Relaxation rate of a birth–death process with division

A count n = 0, 1, 2, … rises by one at rate b(n) = 16 + n (inflow + division) and falls by one at rate d(n) = 0.02n(n − 1)(n − 2) + 40n/(n² + 4) (three-body loss + substrate-inhibited removal). Bound the generator's gap Δ, with no cut-off on n.

Bounds are rounded outwards (lower ones down, upper ones up), and the constant B in Hardy's inequality is rounded up. Percentages come from the printed bounds.

For any observable f, the differences f(n+1) − f(n) decay under a tridiagonal matrix whose row n is −d(n), a(n) = b(n) + d(n+1), −b(n+1). Constants drop out, so its lowest level is Δ. A positive trial vector with successive ratios v(n) gives Chen's Barta-type bound Δ ≥ inf κ(n), κ = a(n) − d(n)/v(n−1) − b(n+1)v(n).
With v = 1, κ = (3n⁶ + 3n⁵ − 29n⁴ − 103n³ − 2414n² − 2460n + 7000)/[50(n² + 2n + 5)(n² + 4)], and runs 7, 1, −1.65, −1.87, −1.38, −0.697, …. Its least value is at n = 3, and gives no bound.

From π(n+1)/π(n) = b(n)/d(n+1), the equilibrium π runs 0.00016, 0.00033, 0.00055, 0.0011, 0.0024, 0.0059, 0.015, 0.034, 0.069, 0.115, 0.158, 0.176, 0.160, 0.120, 0.075, 0.039, 0.018, 0.0067, 0.0022, …, with median 11. Hardy's inequality gives Δ ≥ 1/(4B), where B is the largest product of a tail's probability and the resistance Σ1/(πb) between it and the median. From the unrounded π, the largest on each side are 0.00104 × 185 for n ≤ 2 and 0.262 × 0.433 for n ≥ 13. So Δ ≥ 1/(4 × 0.193) ≥ 1.29.

To force κ ≥ x, take p(n) = b(n+1)v(n) from the pivots p(n) = a(n) − x − b(n)d(n)/p(n−1). Long values of b, d and a are shown to five digits, but used unrounded:
n | b | d | a | p at x = 2.89, rounded down | at 2.9, up
0 | 16 | 0 | 24 | 21.11 | 21.1
1 | 17 | 8 | 27 | 17.667 | 17.655
2 | 18 | 10 | 8889/325 | 14.272 | 14.256
3 | 19 | 3039/325 | 27.48 | 12.141 | 12.118
4 | 20 | 8.48 | 4074/145 | 11.237 | 11.201
5 | 21 | 1174/145 | 29.4 | 11.378 | 11.321
6 | 22 | 8.4 | 8343/265 | 12.351 | 12.26
7 | 23 | 2513/265 | 34.426 | 13.876 | 13.736
8 | 24 | 4856/425 | 38.315 | 15.663 | 15.452
9 | 25 | 6084/425 | 2811/65 | 17.507 | 17.186
10 | 26 | 1186/65 | 49.32 | 19.332 | 18.817
11 | 27 | 23.32 | 56.643 | 21.183 | 20.283
12 | 28 | 5484/185 | 65.326 | 23.252 | 21.505
13 | 29 | 37.326 | 75.48 | 26.037 | 22.246
14 | 30 | 46.48 | 87.220 | 30.775 | 21.64
15 | 31 | 57.220 | 6543/65 | 40.133 | 15.792
16 | 32 | 4528/65 | 115.92 | – | −28.137
As p(15) ≥ b(16), continue with v = 1. Then κ(16 + j) − 2.89 ≥ (6j⁶ + 582j⁵ + 23173j⁴ + 483888j³ + 5565947j² + 33182496j + 78993180)/[100(j² + 32j + 260)(j² + 34j + 293)] ≥ 0, so Δ ≥ 2.89. The pivot −28.137 shows that a finite block has a level at or below 2.9, so Δ ≤ 2.9.

The same two tests, with x optimized:
pivots kept | tail v | Δ ≥ | Δ ≤ | width over the best upper bound | seconds
3 | 1 | none | 8.59 | – | 0.2
6 | 1 | none | 3.80 | – | 0.2
9 | 1 | 1.10 | 3.13 | 70% | 0.2
11 | 1 | 2.37 | 3.01 | 22% | 0.2
14 | 1 | 2.875 | 2.921 | 1.6% | 0.2
17 | 1 | 2.89655 | 2.8988 | 0.078% | 0.2
20 | 1 | 2.89713 | 2.89718 | 0.0017% | 0.2

So 2.89713 ≤ Δ ≤ 2.89718, a width of 0.0017% of the upper bound. Hardy reaches 45% of that bound. The test function n has ⟨b⟩/Var n ≈ 27.1/5.44, about 1.72 times that bound (uncertified).